Which orbitals give the best lower bound from a few operators: one C–N σ bond of formamidine with its C–N3 bond stretched to 1.45 Å

Formamidine (CH₄N₂, SMILES NC=N, with its heavy atoms numbered from the left), with its C–N3 bond stretched from 1.26 to 1.45 Å. We keep 2 electrons in 2 atom-centred combinations of RHF/cc-pVDZ orbitals, and freeze the other 22. They are 1 = sp(C→N3), 2 = sp(N3→C).

Let a_p and b_p remove an up and a down electron from orbital p, and E_pq = a_p†a_q + b_p†b_q. Then H = Σ h_pq E_pq + ½ Σ (pq|rs) (E_pq E_rs − δ_qr E_ps) is defined by these rounded integrals, with h_pq = h_qp and (pq|rs) = (qp|rs) = (rs|pq). Any others are set to zero. That can drop small repulsion integrals, apart from their mean field, which we add to h. With that and the rounding, this H is only a model of the active space. Energies are in millihartree.
h11 = −1028, h22 = −1088, h12 = −512
(11|11) = 807, (11|22) = 528, (22|22) = 929
(12|12) = 16
(11|12) = 25, (22|12) = 7

E₀ is the lowest energy of this finite-basis H for N↑ = 1 up and N↓ = 1 down electrons. Write u_p = a_p†a_p and d_p = b_p†b_p for the occupations. ⟨H⟩ is linear in the moments, the expectation values of normal-ordered products, which make up the reduced density matrices (RDMs). As H is real, we can take the state to be real, so that a product and its adjoint have the same moment. We also average every state over exchanging up and down, so that ⟨d1⟩ = ⟨u1⟩ and so on. Minimizing ⟨H⟩ over all values of the moments that meet a chosen set of necessary conditions is a semidefinite program, and gives a lower bound (the variational 2-RDM method, or bootstrap).

The N-representability conditions that we impose are:
- Sum rules: ⟨(N↑ − 1)X⟩ = ⟨(N↓ − 1)X⟩ = 0, where X is 1, a_p†a_q or b_p†b_q.
- Box bounds: a product of occupations has a moment between 0 and 1, and any other moment is within ±0.5.
- ⟨A†A⟩ ≥ 0 for each single operator A that is a product of one or two creators or annihilators.
- The square O†O has ⟨O†O⟩ ≥ 0 for every real combination O of the operators in a chosen basis, so that their moment matrix ⟨A†B⟩ is positive semidefinite. It has a block for each way of changing N↑ and N↓, up to exchanging them: a†a (with b†b and 1), a†b, aa, ba, a†a†, a†b†, a and a†. Complete blocks give the P (pair), Q (hole pair) and G (particle–hole) conditions. With only two electrons, P alone would already be exact.

This H is small enough to diagonalize, so we do that first. To make a trial state, we take the main kets of the exact lowest state, and optimize and round their amplitudes. This trial state, which we don't normalize, gives an upper bound. In its kets, pq creates the singlet pair a_p†b_q† + a_q†b_p†, and pp creates a_p†b_p†.
ψ = 50|12⟩ + 43|22⟩ + 41|11⟩
Its energy is U ≈ −2408.588, and its correlation energy, counted from the determinant of its most occupied natural orbitals, is 14.5. The orbitals hold 0.98 and 1.02 electrons. By the gap we mean U minus the lower bound, and by a gain or loss a rise or fall of the lower bound. We also solve with complete blocks beforehand, and use that bound and E₀ to judge our progress and decide when to stop.

We start with an empty basis. The bound is then −2630.0.

A complete block is the same condition in any orbitals, but a few operators are not, and nor are the box bounds. We add up to 8 operators in these orbitals, and then start again in localized orbitals that span the same space. To set that budget, we made a first run in each set of orbitals, not shown here. Each could go past 8 operators while its gap was still large, but had to stop once it had 20 or more. They added 4 and 6 respectively. We took the smallest number, but at least 8. At each step we look for single operators or small groups that would rule out the current minimizer, and shortlist them, mainly by cheap estimates that use ψ. We try each candidate by solving again, and keep the one that raises the bound most per operator. Those that we show or work through are picked afterwards: the winner, and a sample that favours large gains and violations. Choices are made before rounding, and ties or very near ties are broken arbitrarily. Gains, losses and computed bounds follow from the rounded gaps, so a very small gain or loss shows as zero. Moments, matrix entries, weights and other diagnostics are each rounded from unrounded values, so they can disagree in the last digits, or show as zero when small. Numbers are computed in floating point unless they are called proved. Proved bounds are rounded outwards, and the windows between them come from the printed numbers, as do percentages. By the minimizer we mean the optimal moments, taken near their analytic centre if they aren't unique.

The dual solution is a certificate: it writes ⟨H⟩ as the bound plus nonnegative terms, such as weighted squares. A term's slack is its value in ψ, so the slacks add up to the gap and show where the bound, or ψ, falls short. In a tight certificate, an operator's square can therefore have a large weight only if the operator nearly annihilates ψ. A certificate's split into squares isn't unique, so squares that we quote in different places can come from different splits. In tables, O combines the new operators, and perhaps some already in the basis, so that its square has a negative average at the minimizer.

Step 1. The gap is 221.4. We try 21 candidates, and show 7.
The off-diagonal moments that lower the minimizer's energy most, relative to ψ, are ⟨a1†b2†b1a2⟩ = −0.5 (0.29 in ψ; coefficient 32 in ⟨H⟩, counting every term with this moment), ⟨d1a1†a2⟩ = 0 (0.24 in ψ; coefficient 100 in ⟨H⟩) and ⟨a1†b1†b2a2⟩ = −0.5 (0.21 in ψ; coefficient 32 in ⟨H⟩).
add | O | ⟨O†O⟩ | in ψ | gain
a2†a1, u2, b1†b2 | a2†a1 − u2 + b1†b2 | −1.5 | 0.43 | 32.0
a1†b1, a1†b2, a2†b1 | a1†b2 − 0.8 a2†b1 − 0.4 a1†b1 | −1.1 | 0.37 | 196.0
b1a1, b2a1, b2a2 | b2a2 + 0.8 b1a1 − 0.4 b2a1 | −1.1 | 0.37 | 196.0
b1a1, b2a2 | b1a1 + b2a2 | −1.0 | 0.83 | 16.0
b2a1, b2a2 | b2a2 − 0.6 b2a1 | −0.42 | 0.020 | 34.1
b1a2, b2a2 | b2a2 − 0.6 b1a2 | −0.42 | 0.020 | 34.1
a1†b1†, a1†b2†, a2†b2† | a1†b1† + 0.8 a2†b2† + 0.4 a1†b2† | −1.1 | 0.37 | 196.0
We keep a1†b1, a1†b2 and a2†b1. The operator a1†b1 − a1†b2 takes an electron from the antibonding combination of sp(C→N3) and sp(N3→C), φ1 − φ2 (where φ_p is orbital p), which holds only 0.008 down electrons. So its square averages to only 0.0057 in ψ, against 0.29 for a1†b1 alone. The new certificate has a1†b1 in the square of a1†b1 − 0.61 a1†b2 + 0.59 a2†b1, with weight 1660, and its cross terms with a1†b1 supply all of the coefficient −2048 of ⟨a1†a2⟩ in ⟨H⟩.

Step 2. The gap is 25.41. We try 13 candidates, and show 7.
Terms with most slack, taking at most one from each block: 32(0.5 + ⟨a1†b2†b1a2⟩) has 25.
(a) The minimizer has ⟨a1†b2†b1a2⟩ = −0.5 (0.29 in ψ; coefficient 32 in ⟨H⟩), ⟨u1⟩ = 0.49, ⟨u2⟩ = 0.51, ⟨u1d1⟩ = 0.20, ⟨u1d2⟩ = 0.29, ⟨u2d2⟩ = 0.21, ⟨a1†a2⟩ = 0.49, ⟨d1a1†a2⟩ = 0.24 and ⟨d2a1†a2⟩ = 0.25. For O = a1†b1 − a2†b2 − 0.8 a1†b2,
⟨O†O⟩ = [⟨u1⟩ − ⟨u1d1⟩] + [⟨u2⟩ − ⟨u2d2⟩] + 0.64[⟨u2⟩ − ⟨u1d2⟩] + 2⟨a1†b2†b1a2⟩ − 1.6[⟨a1†a2⟩ − ⟨d1a1†a2⟩] − 1.6⟨d2a1†a2⟩ = 0.29 + 0.30 + 0.14 − 1.00 − 0.40 − 0.40 = −1.07, against 0.50 in ψ.
Adding a2†b2 would constrain ⟨a1†b2†b1a2⟩, whose box-bound term has slack 25.4. It gains 25.39.
(b) For O = b2a1 + b1a2,
⟨O†O⟩ = 2⟨u1d2⟩ + 2⟨a1†b2†b1a2⟩ = 0.58 − 1.00 = −0.42, against 1.2 in ψ.
Adding b2a1 and b1a2 would constrain ⟨a1†b2†b1a2⟩, whose box-bound term has slack 25.4. They gain 6.56.
(c) For O = a1†b2† + a2†b1† + 0.8 a1†b1†,
⟨O†O⟩ = 2[1 − ⟨u1⟩ − ⟨u2⟩ + ⟨u1d2⟩] + 0.64[1 − 2⟨u1⟩ + ⟨u1d1⟩] + 2⟨a1†b2†b1a2⟩ + 3.2[⟨d1a1†a2⟩ − ⟨a1†a2⟩] = 0.58 + 0.14 − 1.00 − 0.80 = −1.08, against 0.50 in ψ.
Adding a1†b1†, a1†b2† and a2†b1† would constrain ⟨a1†b2†b1a2⟩, whose box-bound term has slack 25.4. They gain 25.39.
Gains from other candidates: the constant, a2†a1 and b2†b1 → 15.63; b1a1, b2a1 and b1a2 → 25.39; b2a1, b1a2 and b2a2 → 25.39; a1†b2†, a2†b1† and a2†b2† → 25.39.
We keep a2†b2, which flips the spin in sp(N3→C). The operator a2†b2 + a1†b2 puts an electron into the bonding combination of sp(N3→C) and sp(C→N3), φ2 + φ1, which already holds 0.99 up electrons. So its square averages to only 0.0057 in ψ, against 0.29 for a2†b2 alone. The new certificate has a2†b2 in the square of a2†b2 + 0.62 a1†b2 − 0.59 a2†b1 + …, with weight 821, and its cross terms with a2†b2 supply −974 of the coefficient −2048 of ⟨a1†a2⟩ in ⟨H⟩.

With 4 operators added, the bound is −2408.611 and the gap is 0.023. We stop here, because little is left to gain in this way.

For a proof in whole numbers, we take the conditions that we chose, and leave out operators or split blocks wherever that loses little. We then search for whole numbers near their sum-of-squares certificate for 20⟨H⟩, by lattice reduction and simulated annealing, having found nothing good enough for 10⟨H⟩. Each Gram matrix Z below is given by its lower triangle. It is positive semidefinite, since in Gaussian elimination every pivot is positive, and so Σ Z_AB ⟨A†B⟩ ≥ 0.

a1†b2: 23233
a2†b1: −320 23193
a2†b2: 10113 −9755 16430
a1†b1: −10087 9725 −320 16396
Pivots: 23233, 23189, 8041, 2.6

Sum rules: (N↑ − 1)(−48173 − 4283 u1 + 32536 d1 + 1276 b1†b2 + 35010 d2)
Subtract the averages of all these from 20⟨H⟩. For example, these coefficients of 20⟨H⟩ split as follows:
⟨u1⟩: −41120 = 39589 (a†b) − 80709 (sum rules)
⟨a1†a2⟩: −40960 = −39684 (a†b) − 1276 (sum rules)
⟨u2⟩: −43520 = 39663 (a†b) − 83183 (sum rules)
⟨d1a1†a2⟩: 2000 = 724 (a†b) + 1276 (sum rules)
⟨u1d2⟩: 21120 = −46426 (a†b) + 67546 (sum rules)
⟨a1†b2†b1a2⟩: 640 = 640 (a†b)
⟨a1†b1†b2a2⟩: 640 = 640 (a†b)
⟨d2a1†a2⟩: 560 = −716 (a†b) + 1276 (sum rules)
⟨u2d2⟩: 18580 = −16430 (a†b) + 35010 (sum rules)
The remainder is −48173 + 24763⟨u1u2⟩, which by the box bounds is at least −48173.
So E₀ ≥ −48173/20. The computed bound was −2408.611, so this shorter proof gives up 0.039.

With the trial state, we have proved −2408.650 ≤ E₀ ≤ −2408.588, a window of 0.062, or 0.43% of ψ's correlation energy. Our earlier diagonalization gave E₀ ≈ −2408.611, so the lower bound is off by 0.039 and the upper by 0.023.

Now take localized orbitals. In terms of the first set of orbitals χ, they are:
1 = σ(C–N3) ≈ 0.70χ1 + 0.71χ2
2 = σ*(C–N3) ≈ 0.71χ1 − 0.70χ2
The integrals are rounded afresh, so E₀ may change a little:
h11 = −1570, h22 = −546, h12 = 23
(11|11) = 747, (11|22) = 683, (22|22) = 681
(12|12) = 170
(11|12) = −23, (22|12) = −37

As before, we first diagonalize H, solve with complete blocks, and make a trial state:
ψ = 200|11⟩ − 17|22⟩
Its energy is U ≈ −2407.475, and its correlation energy, counted from its first ket, is 14.5. The orbitals hold 1.99 and 0.01 electrons.

With the same starting basis, the bound is −2761.

Step 1. The gap is 354. We try 22 candidates, and show 6.
Off the diagonal, the energy is lowered most by ⟨a1†b2†b1a2⟩ = −0.5 (0.00 in ψ; coefficient 340 in ⟨H⟩), ⟨a1†b1†b2a2⟩ = −0.5 (−0.08 in ψ; coefficient 340 in ⟨H⟩) and ⟨d2a1†a2⟩ = 0.5 (0.00 in ψ; coefficient −148 in ⟨H⟩).
add | O | ⟨O†O⟩ | in ψ | gain
a1†a2, u2, b1†b2, b2†b1 | b1†b2 + 0.9 a1†a2 − 0.9 u2 + 0.5 b2†b1 | −2.4 | 0.19 | 353
a1†a2, b1†b2 | a1†a2 + b1†b2 | −1.0 | 0.01 | 170
a1†b1, a1†b2, a2†b2 | a1†b1 − a1†b2 − a2†b2 | −3.0 | 0.01 | 198
a1†b1, a2†b2 | a1†b1 − a2†b2 | −1.0 | 0 | 170
b2a1, b2a2 | b2a1 − b2a2 | −1.0 | 0.01 | 28
a1†b1†, a1†b2†, a2†b1† | a1†b1† + a1†b2† + a2†b1† | −3.0 | 0.01 | 198
We keep a1†a2, u2, b1†b2 and b2†b1. To see why a1†a2 and b2†b1 go together, note that a1†a2|22⟩ = b2†b1|11⟩. These kets have amplitudes −17 and 200 in ψ, so they cancel in a1†a2 + 0.085 b2†b1. Its square averages to 0 in ψ, against 0.0072 for a1†a2 alone. The new certificate has b2†b1 in the square of a1†a2 + 0.09 b1†b2 + 0.09 b2†b1 − 0.08 u2, with weight 1907, and its cross terms with b2†b1 supply all of the coefficient 340 of ⟨a1†b1†b2a2⟩ in ⟨H⟩.

Step 2. The gap is 0.679. We try 20 candidates, and show 8.
Terms with most slack: the square of a1†a2 + 0.09 b1†b2 + 0.09 b2†b1 − 0.08 u2 with weight 1907 has 0.23; 16⟨u2d2⟩ has 0.11.
(a) The minimizer has ⟨u1d1⟩ = 0.984 (0.993 in ψ). For A = a1†b1† and B = a1†b2†,
⟨A†A⟩ = 1 − 2⟨u1⟩ + ⟨u1d1⟩ = 0
⟨A†B⟩ = −⟨a1†a2⟩ + ⟨d1a1†a2⟩ = −0.0036, ⟨B†B⟩ = 1 − ⟨u1⟩ − ⟨u2⟩ + ⟨u1d2⟩ = 0.008
So O = A + 0.4B has ⟨O†O⟩ = −0.0016, against 0.0072 in ψ.
Adding a1†b1† and a1†b2† gains 0.053.
(b) The minimizer has ⟨u1d2⟩ = 0.008 (0.000 in ψ), ⟨u1⟩ = 0.99, ⟨u2⟩ = 0.008 and ⟨a1†b1†b2a2⟩ = −0.088. For O = a1†b2 − 0.1 a2†b1,
⟨O†O⟩ = [⟨u2⟩ − ⟨u1d2⟩] + 0.01[⟨u1⟩ − ⟨u1d2⟩] + 0.2⟨a1†b1†b2a2⟩ = 0.0000 + 0.0098 − 0.0176 = −0.0078, against 0.00022 in ψ.
Adding a1†b2 and a2†b1 gains 0.471.
(c) The minimizer has ⟨u2d2⟩ = 0 (0.007 in ψ) and ⟨u1d1⟩ = 0.98. For O = b2a2 + 0.1 b1a1,
⟨O†O⟩ = ⟨u2d2⟩ + 0.01⟨u1d1⟩ + 0.2⟨a1†b1†b2a2⟩ = 0.0000 + 0.0098 − 0.0176 = −0.0078, against 0.00022 in ψ.
Adding b1a1 and b2a2 gains 0.471.
Gains from other candidates: a2†a1 → 0.018; a1†b1, a1†b2 and a2†b1 → 0.535; b1a1, b2a1 and b2a2 → 0.535; b2a1 and b2a2 → 0.053; a1†b1† and a2†b2† → 0.471.
We keep a1†b2 and a2†b1. Note that a1†b2|22⟩ = −a2†b1|11⟩. These kets have amplitudes −17 and 200 in ψ, so they cancel in a1†b2 − 0.085 a2†b1. Its square averages to 0 in ψ, against 0.0072 for a1†b2 alone. The new certificate has a2†b1 in the square of a1†b2 − 0.09 a2†b1, with weight 62.

With 6 operators added, the bound is −2407.683 and the gap is 0.208. We stop here, because little is left to gain in this way.

For a proof in whole numbers, we take the conditions that we chose, and leave out operators or split blocks wherever that loses little. We then search for whole numbers near their sum-of-squares certificate for 20⟨H⟩, by lattice reduction and simulated annealing. Each Gram matrix Z below is given by its lower triangle. It is positive semidefinite, since in Gaussian elimination every pivot is positive, and so Σ Z_AB ⟨A†B⟩ ≥ 0.

a1†a2: 37671
b1†b2: 3400 321
b2†b1: 3253 294 281
u2: −3176 −286 −274 278
Pivots: 37671, 14, 0.08, 10

a1†b2: 1664
a2†b1: −147 13
Pivots: 1664, 0.01

Sum rules: (N↑ − 1)(−48154 + 19714 u1 + 14940 d1 − 1840 b1†b2 + 13620 d2)
Subtract the averages of all these from 20⟨H⟩. For example, these coefficients of 20⟨H⟩ split as follows:
⟨u1⟩: −62800 = 281 (a†a) + 13 (a†b) − 63094 (sum rules)
⟨a1†a2⟩: 1840 = 1840 (sum rules)
⟨u2⟩: −21840 = 38270 (a†a) + 1664 (a†b) − 61774 (sum rules)
⟨u1u2⟩: 20520 = −38273 (a†a) + 19714 (sum rules) + 39079 (remainder)
⟨u1d1⟩: 14940 = 14940 (sum rules)
⟨d1a1†a2⟩: −1840 = −1840 (sum rules)
⟨a1†b2†b1a2⟩: 6800 = 6800 (a†a)
⟨a1†b1†b2a2⟩: 6800 = 6506 (a†a) + 294 (a†b)
⟨d2a1†a2⟩: −2960 = −1120 (a†a) − 1840 (sum rules)
⟨u2d2⟩: 13620 = 13620 (sum rules)
The remainder is −48154 + 39079⟨u1u2⟩ + 437⟨u1d2⟩, which by the box bounds is at least −48154.
So E₀ ≥ −48154/20. The computed bound was −2407.683, so this shorter proof gives up 0.017.

With the trial state, we have proved −2407.700 ≤ E₀ ≤ −2407.475, a window of 0.225, or 1.6% of ψ's correlation energy. Our earlier diagonalization gave E₀ ≈ −2407.478, so the lower bound is off by 0.222 and the upper by 0.003.

Each set of orbitals has its own trial state, and complete blocks would leave them gaps of 0.023 and 0.003. So to compare them, we give how far each gap is above that:
operators added, at most | atom-centred orbitals | localized orbitals
0 | 221.4 | 354
1 | 221.4 | 354
2 | 221.4 | 354
4 | 0.000 | 0.676
5 | 0.000 | 0.676
6 | 0.000 | 0.205
The search in atom-centred orbitals stopped at 4 operators, so its column can't improve beyond that.